Completing the square for He₂H₂⁵⁺ as a trapezoid

Nuclei 1,2 (charge 1) are at height z = 0, 0.5 from the z axis, at azimuths 0° and 180°; nuclei 3,4 (charge 2) are at height z = 0.8, 1 from the z axis, at azimuths 0° and 180°. They are held fixed. An electron in ℝ³, at distances r₁, …, r₄ from them, has H = −½Δ − 1/r₁ − 1/r₂ − 2/r₃ − 2/r₄ in atomic units. We bound its ground energy E from below by an inequality that holds point by point.

Bounds are rounded outwards (lower ones down, upper ones up). Gaps, and the percentages of them closed, come from the printed numbers.

For any real vector field F, ‖∇ψ + Fψ‖² ≥ 0 shows that E is at least the infimum of W = V + ½div F − ½|F|², V being H's potential. With unit vectors uᵢ pointing away from the nuclei, div uᵢ = 2/rᵢ. So F = u₁ + u₂ + 2u₃ + 2u₄ cancels V exactly, but reaches |F| = 6 far away and proves only E ≥ −18.

The point group C₂v makes the sites within {1,2} and {3,4} equivalent. The distances are
site | to 1 | to 2 | to 3 | to 4
1 | 0 | 1 | 0.943 | 1.7
3 | 0.943 | 1.7 | 0 | 2

Keep those cusps but let F = Σ fᵢuᵢ weaken with tᵢ = rᵢ/(rᵢ + 1.2). Then V + ½div F = Σ [(fᵢ − Zᵢ)/rᵢ + ½uᵢ·∇fᵢ], Zᵢ being the charges. Tuning the coefficients, and then searching among round ones nearby, gives
f₁ = 1 − 1.5t₁ − 2.5t₁² + t₁t₂ + 1.5t₁t₃ + 0.5t₁t₄,
f₃ = 2 − 3t₃ − 3.5t₃² + 2.5t₃t₁ + 1.5t₃t₂ + 2t₃t₄,
and the others by symmetry. Far away every t is 1, so Σ fᵢ = 2×0 + 2×1.5 = 3 and W = −4.5. At some nearer points, in floating point, with W from the two rounded columns before it:
point | all tᵢ | all fᵢ | V + ½div F | ½F² | W
centroid | 0.35 0.35 0.47 0.47 | 0.63 0.63 0.90 0.90 | −5.013 | 0.006 | −5.019
midway 1–3 | 0.28 0.52 0.28 0.60 | 0.73 0.22 1.63 0.32 | −4.393 | 0.297 | −4.690
midway 1–2 | 0.29 0.29 0.52 0.52 | 0.73 0.73 0.66 0.66 | −4.659 | 0.339 | −4.998
midway 1–4 | 0.41 0.28 0.52 0.41 | 0.48 0.74 0.67 1.14 | −5.012 | 0.063 | −5.075
midway 3–4 | 0.44 0.44 0.45 0.45 | 0.45 0.45 1.13 1.13 | −4.453 | 0.290 | −4.743
At a nucleus W stays finite, but can depend on the direction of approach: −5.05 ± 0.31 at 1 and −4.66 ± 0.29 at 3. The lowest value that a search finds is −5.445, at the distances 0.47, 1.1, 1.0, 1.7 from the nuclei. Points prove nothing between them, so interval arithmetic covers space, up to symmetry, with about 40000 boxes, and proves W ≥ −5.45 in all of them and beyond. Hence E ≥ −5.45.

W is concave in the coefficients, so tuning them is a convex problem. The proved floors below come from unrounded coefficients, tuned with a penalty on their size and a margin far away to spare boxes; the last column is the optimum without those, on sample points and uncertified. If ten million boxes give no proof, the penalty is raised, and the table counts only the last try. Gaps are measured from the top of −5.1201 ≤ E ≤ −5.1114, which 15 Sturmian shells give in 1.9 s.
terms in fᵢ | coefficients | E ≥ | gap/(−E) | boxes | time | optimum
tᵢ | 2 | −8.72 | 71% | 2000 | 0.3 s | −8.68
up to tᵢ² | 4 | −7.54 | 48% | 4000 | 0.3 s | −7.43
up to tᵢ⁴ | 8 | −5.94 | 16% | 80000 | 0.5 s | −5.92
up to tᵢ², tᵢtⱼ | 10 | −5.4 | 5.6% | 100000 | 1.0 s | −5.38
up to tᵢ³, tᵢtⱼ | 12 | −5.31 | 3.9% | 400000 | 1.8 s | −5.30
up to tᵢ⁴, tᵢtⱼ, tᵢ²tⱼ, tᵢtⱼ² | 26 | −5.169 | 1.1% | 7000000 | 18 s | −5.163

From the optimum −7.43, two more powers of tᵢ close 65% of the gap, and the products tᵢtⱼ instead close 88%. Leaving out one product and its symmetric partners lowers the optimum −5.38 to −5.45 for t₁t₃ (0.943 apart), but widens the fourth row's optimal gap by under a fifth for t₁t₂ (1 apart), t₁t₄ (1.7 apart) or t₃t₄ (2 apart).